Bounds on the charge dispersion of a superconducting island with Josephson energy −30 cos φ − 0.4 cos 4φ

A superconducting island has H = 4(n − g)² + V in units of its charging energy e²/2C, with V = −30 cos φ − 0.4 cos 4φ. The phase φ has period 2π, and n = −i d/dφ counts Cooper pairs, with no cut-off. The offset charge is g. V has a local minimum of −30.4 at φ = 0; a local maximum of 29.6 at φ = π. Bound the charge dispersion, Δ, which is the ground energy at g = ½ minus that at g = 0.

Bounds, including derived ones, are rounded outwards (lower ones down, upper ones up). Percentages and the relative width of Δ's interval come from the printed numbers.

Gauging g away makes ψ periodic at g = 0 and antiperiodic at g = ½. Let E₀ be the lowest periodic level, and E₊ and E₋ the lowest even and odd antiperiodic ones, so that Δ = min(E₊, E₋) − E₀. In z = cos φ, V = −3.2z⁴ + 3.2z² − 30z − 0.4. Each of these states has the sign of a known function G, so μₜ = ∫zᵗ Gψ dφ are moments of a positive measure (Handy and Bessis). Write (H − E)Gh = GR, with primes for d/dz. Then ∫GRψ = 0 for h = zᵗ is their recursion, and their Hankel minors are nonnegative.
For E₀, with G = 1 and μ₀ = 1:
  R = (4z² − 4)h″ + 4zh′ + (−3.2z⁴ + 3.2z² − 30z − 0.4 − E)h
  −3.2μₜ₊₄ + 3.2μₜ₊₂ − 30μₜ₊₁ + [0.4(10t² − 1) − E]μₜ − 4t(t − 1)μₜ₋₂ = 0
  μ₄ = (−2 − 5E − 150μ₁ + 16μ₂)/16
  μ₅ = (18μ₁ − 5Eμ₁ − 150μ₂ + 16μ₃)/16
  μ₆ = (−42 − 5E − 150μ₁ + 94μ₂ − 5Eμ₂ − 150μ₃)/16
  μ₂μ₄ − μ₃² = (−2μ₂ − 5Eμ₂ − 150μ₁μ₂ + 16μ₂² − 16μ₃²)/16 ≥ 0
For E₊, with G = cos(φ/2) and μ₀ = 1:
  R = (4z² − 4)h″ + (8z − 4)h′ + (−3.2z⁴ + 3.2z² − 30z + 0.6 − E)h
  −3.2μₜ₊₄ + 3.2μₜ₊₂ − 30μₜ₊₁ + [0.2(20t² + 20t + 3) − E]μₜ − 4tμₜ₋₁ − 4t(t − 1)μₜ₋₂ = 0
  μ₄ = (3 − 5E − 150μ₁ + 16μ₂)/16
  μ₅ = (−20 + 43μ₁ − 5Eμ₁ − 150μ₂ + 16μ₃)/16
  μ₆ = (−37 − 5E − 190μ₁ + 139μ₂ − 5Eμ₂ − 150μ₃)/16
  μ₂μ₄ − μ₃² = (3μ₂ − 5Eμ₂ − 150μ₁μ₂ + 16μ₂² − 16μ₃²)/16 ≥ 0
For E₋, with G = sin(φ/2) and μ₀ = 1:
  R = (4z² − 4)h″ + (8z + 4)h′ + (−3.2z⁴ + 3.2z² − 30z + 0.6 − E)h
  −3.2μₜ₊₄ + 3.2μₜ₊₂ − 30μₜ₊₁ + [0.2(20t² + 20t + 3) − E]μₜ + 4tμₜ₋₁ − 4t(t − 1)μₜ₋₂ = 0
  μ₄ = (3 − 5E − 150μ₁ + 16μ₂)/16
  μ₅ = (20 + 43μ₁ − 5Eμ₁ − 150μ₂ + 16μ₃)/16
  μ₆ = (−37 − 5E − 110μ₁ + 139μ₂ − 5Eμ₂ − 150μ₃)/16
  μ₂μ₄ − μ₃² = (3μ₂ − 5Eμ₂ − 150μ₁μ₂ + 16μ₂² − 16μ₃²)/16 ≥ 0

An h with R > 0 contradicts this, and so excludes E. For G = 1 and E = −22.2,
  h = −z⁴ − 2z³ − 2z² − 3z − 0.7
  h′ = −4z³ − 6z² − 4z − 3
  h″ = −12z² − 12z − 4
  R = 3.2z⁸ + 6.4z⁷ + 3.2z⁶ + 33.2z⁵ − 29.96z⁴ − 65.2z³ + 60.16z² − 8.4z + 0.74
R is positive for −1 < z < 1, with minimum 0.25 at z ≈ 0.854. Here h changes sign at z ≈ −0.271. Kept only where h < 0, so that hR < 0, the test function is a trial state of energy below E, so E₀ < −22.2.
For G = cos(φ/2) and E = −24,
  h = z² + 0.46
  h′ = 2z
  h″ = 2
  R = −3.2z⁶ + 1.728z⁴ − 30z³ + 50.072z² − 21.8z + 3.316
R is positive for −1 < z < 1. As h > 0 too, the local energy E + R/h exceeds E, and E₊ > −24 (Barta).
The table has the best bounds found as more moments are used, each with an exactly checked h. Diagonalization guides the search for E.

moments up to | E₀ | E₊ | E₋ | Δ | seconds
z⁴ | [−30.5, 29.9] | [−29.5, 30.7] | [−29.6, 30.9] | ≤ 61.2 | 0.09
z⁶ | [−24.5, −17.7] | [−23.8, −19.7] | [−13.9, −1.4] | ≤ 4.8 | 0.1
z⁸ | [−22.75, −22.33] | [−22.66, −22.42] | [−8.6, −7.58] | ≤ 0.33 | 0.1
z¹⁰ | [−22.571, −22.549] | [−22.5651, −22.554] | [−7.993, −7.938] | ≤ 0.017 | 0.2
z¹² | [−22.56109, −22.56035] | [−22.56084, −22.56052] | [−7.9628, −7.9610] | ≤ 0.00057 | 0.2
z¹⁶ | [−22.56072965, −22.56072919] | [−22.56069594, −22.56069576] | [−7.9618002, −7.96179915] | [0.00003325, 0.00003389] | 0.3
z²⁰ | [−22.5607294202, −22.5607294198] | [−22.5606958527, −22.5606958519] | [−7.9617996071, −7.9617996066] | [0.0000335671, 0.0000335683] | 0.3

The last interval for Δ has a width of 3.6×10⁻⁵ times its midpoint. At g = ½ the ground state is even about φ = 0 in this gauge, and the first excitation energy lies in [14.5988962448, 14.5988962461].

The same method gives Δ as the capacitance is scaled, with V and the unit of energy kept. The factors 2 and 3 were not tried, as diagonalization gives too small a Δ there. The semiclassical estimate is 2ω exp(−S)/√(eπ), where ω is a well's harmonic quantum and S the action under the barrier at ω/2 above the minimum.

factor | Δ | ω | S | estimate | against the nearer bound
0.5 | [0.00368152, 0.00368166] | 24.13 | 8.042 | 0.00531 | 44% above
1 | [0.0000335671, 0.0000335683] | 17.06 | 12.464 | 4.51×10⁻⁵ | 34% above